Onsager's bound for 90 line charges in an anisotropic harmonic trap

90 classical line charges (or point vortices) move in a plane, each of charge q = 1. A pair at distance r has the energy −qq′ ln r, and the trap gives each particle (x² + 16y²)/2. Enclose the lowest energy E₀.

Bounds are rounded outwards (lower ones down, upper ones up). Gaps come from the printed bounds.

Onsager's idea is to smear each charge over a disc of radius a. By Newton's theorem that can only lower the repulsions, and it adds the self-energy q²(1/8 − ½ ln a). The result is a charged fluid, whose energy is convex in its density, so it can't lie below the fluid's equilibrium.

The fluid. A uniform ellipse with charge Q = 90 and semi-axes X, Y has the inner field 2Q(x/X, y/Y)/(X + Y). To cancel the trap it needs X(X + Y) = 180 and Y(X + Y) = 45/4. So (X + Y)² = 765/4, X = 13.0158 and Y = 0.8135. Its energy is Q²[3/8 − ½ ln((X + Y)/2)] = 8100[3/8 − ¼ ln(765/16)] = −4793.756.

Smearing also raises a particle's trap energy by (17/8)qa². The two costs are least at a² = (2/17)q, when the disc has the fluid's density, and then total q²(3/8 − ½ ln a). So a = 0.343, and with the unrounded a each particle costs 0.91002. Subtracting 81.902 gives E₀ ≥ −4875.658.

The best of 300 numerical descents gives −4875.658 ≤ E₀ ≤ −4874.964. Smearing adds 2.647 to each of its second moments Σqx², which the table compares with the fluid's.
axis | fluid's edge | farthest particle | fluid's moment | crystal's | smeared crystal's
x | 13.02 | 12.45 | 3812 | 3807 | 3810
y | 0.81 | 0.54 | 14.89 | 12.41 | 15.06

Overlapping discs account for 9.7% of the gap (uncertified, from unrounded values): 135 pairs within 0.69, the closest at 0.55. The rest is the smeared crystal's energy above the fluid's. Relative to Σq² = 90, the gap is 0.77%. Other shapes, each at its best size, do no better:
smearing | lower bound | gap
hollow rings | −4880.01 | 5.6%
Gaussian clouds | −4877.40 | 2.7%